The equation of state of the Hubbard model with exchange on a chain with four-rings and five sites per cell

Spin-½ electrons move on an infinite one-dimensional lattice with sites A, B, C, D and E in each cell. Each cell's bonds, with the far end's cell offset in brackets, are of four types:
  α: A–C, A–D
  β: A–E
  γ: B–C, B–D
  δ: B–B(1)
Coordination numbers are 3 for A, 4 for B, 2 for C and D, and 1 for E.

  H = Σ_bonds [−t T_ij + J S_i·S_j] + Σ_sites U d_i,

with T_ij = Σ_σ (c†_iσ c_jσ + h.c.), n_i = n_i↑ + n_i↓, d_i = n_i↑ n_i↓ and S_i the spin at i. Here t = 1, J = 1 and U = 12. Let e(n) be the ground-state energy per site at n electrons per site. What do bounds on it prove about the chemical potential, the charge gap at n = 3/5 and phase separation?

Bounds are rounded outwards (lower ones down, upper ones up), and the lines' intercepts down. Percentages come from the printed numbers.

Lower bounds come from Anderson's argument. In a symmetry-averaged state equivalent terms have equal means, so one cell of H − μ Σ n_i has the same mean as any cluster operator h with the same total coefficient for each type of term. That mean is at least the lowest level of h over all particle numbers, or the sum of these if several clusters share h. The equivalent sites are C ~ D. The coefficients are optimized on the sites A0 B0 C0 E0 (I) and B0 C0 D0 B1 (II), and then on B0 C0 A1 B1 C1 D1 E1 B2, there with T_ij and S_i·S_j allowed on further pairs, in 22 s a point. Sites are named by position, so B1 is site B of cell 1. Upper bounds are from matrix-product states of bond dimension up to 56. The gap between the two is given relative to the energy that the upper bound gains over uncorrelated sites, filled at random so as to minimize just the on-site terms.

At n = 3/5, with sites numbered from 1 as listed, the coefficients on four sites, at μ = −0.26, round to
  h on I = −2 T_13 − T_14 − 0.73 T_23 + 2 S_1·S_3 + S_1·S_4 + 0.73 S_2·S_3 + 12 d_1 + 1.66 d_2 + 17.48 d_3 + 12 d_4 + 0.26 n_1 − 0.13 n_2 + 0.82 n_3 + 0.26 n_4.
  h on II = −1.27(T_12 + T_13)/2 − T_14 + 1.27(S_1·S_2 + S_1·S_3)/2 + S_1·S_4 + 7.02 d_1 + 3.32 d_4 + 6.52(d_2 + d_3)/2 + 0.44 n_1 − 0.05 n_4 − 0.3(n_2 + n_3)/2.
With 0, 1, 2, … electrons the lowest levels are about 0.00, −1.88, −2.866, −2.868, −2.10, 0.05, 12.07, 26.62, 45.56 on I; 0.00, −1.20, −2.086, −2.088, −1.76, 1.36, 4.45, 9.19, 17.04 on II. The proved minima give e ≥ [−2.8682 − 2.0882 − 0.26 × 3]/5 ≥ −1.148. A separate certificate, not shown, has less rounded coefficients, and its own minima over all particle numbers give −1.147.

The table's other lower bounds, including all those on 8 sites, come from separate certificates that are not shown. Unless stated otherwise, what follows uses the better lower bound in each row. Each certificate holds at every density, as a line of slope μ below e(n).
n | lower bound, 4 sites | lower bound, 8 sites | upper bound | uncorrelated sites | gap | the better bound's line
1/5 | −0.551 | −0.538 | −0.485 | 0 | 11% | −0.141 − 1.987n
2/5 | −0.982 | −0.834 | −0.812 | 0 | 2.7% | −0.408 − 1.065n
3/5 | −1.147 | −0.928 | −0.876 | 0 | 5.9% | −1.036 + 0.179n
4/5 | −1.117 | −0.837 | −0.794 | 0 | 5.4% | −1.249 + 0.515n
1 | −0.895 | −0.695 | −0.681 | 0 | 2.1% | −6.697 + 6.002n
6/5 | 1.283 | 1.563 | 1.606 | 2.400 | 5.4% | −12.219 + 11.485n
Exactly, e(0) = 0 and e(2) = 12.

Since e is convex, its slopes on either side of n lie between those of any chords to a lower and a higher density. The best chords give:
  n = 1/5: μ ≥ (−0.538 − 0)/0.2 ≥ −2.69 and μ ≤ (−0.812 + 0.538)/0.2 ≤ −1.37
  n = 2/5: μ ≥ (−0.834 + 0.485)/0.2 ≥ −1.75 and μ ≤ (−0.876 + 0.834)/0.2 ≤ −0.21
  n = 3/5: μ ≥ (−0.928 + 0.812)/0.2 ≥ −0.58 and μ ≤ (−0.681 + 0.928)/0.4 ≤ 0.62
  n = 4/5: μ ≥ (−0.837 + 0.876)/0.2 ≥ 0.19 and μ ≤ (−0.681 + 0.837)/0.2 ≤ 0.78
  n = 1: μ ≥ (−0.695 + 0.794)/0.2 ≥ 0.49 and μ ≤ (1.606 + 0.695)/0.2 ≤ 11.51
  n = 6/5: μ ≥ (1.563 + 0.681)/0.2 ≥ 11.22 and μ ≤ (12 − 1.563)/0.8 ≤ 13.05
The charge gap at n = 3/5, the jump of the slope, is at most 0.62 + 0.58 = 1.2. Chords cannot show that it is positive.

If two densities coexist, e is linear between them. That rules out these pairs, and any that enclose them:
  0 and 2/5: mixed with weights 1/2 and 1/2, they have energy at least −0.417, but e(1/5) ≤ −0.485;
  1/5 and 3/5: mixed with weights 1/2 and 1/2, they have energy at least −0.733, but e(2/5) ≤ −0.812;
  2/5 and 4/5: mixed with weights 1/2 and 1/2, they have energy at least −0.836, but e(3/5) ≤ −0.876;
  4/5 and 6/5: mixed with weights 1/2 and 1/2, they have energy at least 0.363, but e(1) ≤ −0.681;
  1 and 2: mixed with weights 4/5 and 1/5, they have energy at least 1.844, but e(6/5) ≤ 1.606.

At a given μ the density minimizes e − μn. A line a + sn and a trial value Φ of e − μn then require a + (s − μ)n ≤ Φ.
  At μ = 0.5 the state with n = 4/5 reaches −1.194, so n ≥ (−1.194 + 0.408)/(−1.065 − 0.5) ≥ 0.50 and n ≤ (−1.194 + 6.697)/(6.002 − 0.5) ≤ 1.01.
  At μ = 3.5 the state with n = 1 reaches −4.181, so n ≥ (−4.181 + 1.249)/(0.515 − 3.5) ≥ 0.98 and n ≤ (−4.181 + 6.697)/(6.002 − 3.5) ≤ 1.01.
  At μ = 6 the state with n = 1 reaches −6.681, so n ≥ (−6.681 + 1.249)/(0.515 − 6) ≥ 0.99 and n ≤ (−6.681 + 12.219)/(11.485 − 6) ≤ 1.01.
  At μ = 9 the state with n = 1 reaches −9.681, so n ≥ (−9.681 + 6.697)/(6.002 − 9) ≥ 0.99 and n ≤ (−9.681 + 12.219)/(11.485 − 9) ≤ 1.03.